Bazley's bounds for two particles on a sphere around a magnetic monopole, with softened dipolar repulsion

Two charged particles on a sphere that is pierced evenly by three flux quanta have H = ½(π₁² + π₂²) + V, with V = 10/(1 + r³) along the chord r, for unit radius. The π are kinetic momenta, every Landau level is kept, and there is no Zeeman term. E is the lowest level with total angular momentum 0, whose states are spatially antisymmetric.

Bounds are rounded outwards (lower ones down, upper ones up). Gaps come from the printed numbers.

Write the state as f(r) times the free state in the lowest Landau level. On f, H = 3/2 + K + V, and means ⟨…⟩ have the weight r⁷ on [0, 2]. Here Krᵏ = ¼k(k + 8) rᵏ − k(k + 6) rᵏ⁻², so Kr² = −16 + 5r² and Kr⁴ = −40r² + 12r⁴. ⟨Krᵏ⟩ = 0 and ⟨r⟩ = 16/9 give ⟨r²⟩ = 16/5, ⟨r³⟩ = 64/11, ⟨r⁴⟩ = 32/3, ⟨r⁵⟩ = 256/13, ⟨r⁶⟩ = 256/7, ⟨r⁷⟩ = 1024/15, ⟨r⁸⟩ = 128, ⟨r⁹⟩ = 4096/17 and ⟨r¹¹⟩ = 16384/19.

K has eigenfunctions f₀ = 1, f₁ = 1 − (5/16)r² and f₂ = 1 − (3/4)r² + (21/160)r⁴, at 0, 5 and 12, and ⟨f₁²⟩ = ⟨1 − (5/8)r² + (25/256)r⁴⟩ = 1 − 2 + 25/24 = 1/24 and ⟨f₂²⟩ = ⟨1 − (3/2)r² + (33/40)r⁴ − (63/320)r⁶ + (441/25600)r⁸⟩ = 1 − 24/5 + 44/5 − 36/5 + 441/200 = 1/200. If P projects on the first n, Schwarz's inequality gives Bazley's V ≥ P(PV⁻¹P)⁻¹P. K plus this smaller operator is an n × n matrix with all other levels untouched, so its levels are lower bounds. V⁻¹ = (1 + r³)/10 needs
⟨f₀|1 + r³|f₀⟩ = ⟨1 + r³⟩ = 1 + 64/11 = 75/11
⟨f₀|1 + r³|f₁⟩ = ⟨1 − (5/16)r² + r³ − (5/16)r⁵⟩ = 1 − 1 + 64/11 − 80/13 = −48/143
⟨f₁|1 + r³|f₁⟩ = ⟨1 − (5/8)r² + r³ + (25/256)r⁴ − (5/8)r⁵ + (25/256)r⁷⟩ = 751/3432
⟨f₀|1 + r³|f₂⟩ = ⟨1 − (3/4)r² + r³ + (21/160)r⁴ − (3/4)r⁵ + (21/160)r⁷⟩ = 32/3575
⟨f₁|1 + r³|f₂⟩ = ⟨1 − (17/16)r² + r³ + (117/320)r⁴ − (17/16)r⁵ − (21/512)r⁶ + (117/320)r⁷ − (21/512)r⁹⟩ = −1656/60775
⟨f₂|1 + r³|f₂⟩ = ⟨1 − (3/2)r² + r³ + (33/40)r⁴ − (3/2)r⁵ − (63/320)r⁶ + (33/40)r⁷ + (441/25600)r⁸ − (63/320)r⁹ + (441/25600)r¹¹⟩ = 223213/9237800.
Normalized, V⁻¹ ≈ [[0.6818, −0.1644, 0.01266], [−0.1644, 0.5252, −0.1888], [0.01266, −0.1888, 0.4833]], which is inverted before rounding.
n = 1 gives the level 10/(75/11) ≈ 1.467 < 5, so E − 3/2 ≥ 1.466.
For n = 2, inverting and adding K gives [[1.5865, 0.4968], [0.4968, 7.0597]], with lowest eigenvalue 4.3231 − √(2.7366² + 0.4968²) ≈ 1.542 < 12, so E − 3/2 ≥ 1.541.
For n = 3, inverting and adding K gives [[1.600, 0.565, 0.179], [0.565, 7.415, 0.929], [0.179, 0.929, 14.427]], with lowest eigenvalue 1.545 < 21, so E − 3/2 ≥ 1.544.

Rayleigh–Ritz in the same functions gives upper bounds. Here are the bounds on E − 3/2, with gaps relative to V's shift of this level, about 1.54.
n | lower | upper | gap
1 | 1.466 | 1.602 | 8.8%
2 | 1.5417 | 1.5456 | 0.25%
4 | 1.5447186 | 1.5447205 | 0.00012%
8 | 1.544720336 | 1.544720359 | 1.5×10⁻⁶%
16 | 1.54472035765 | 1.54472035766 | 6.5×10⁻¹⁰%
Altogether 3.04472035765 ≤ E ≤ 3.04472035766.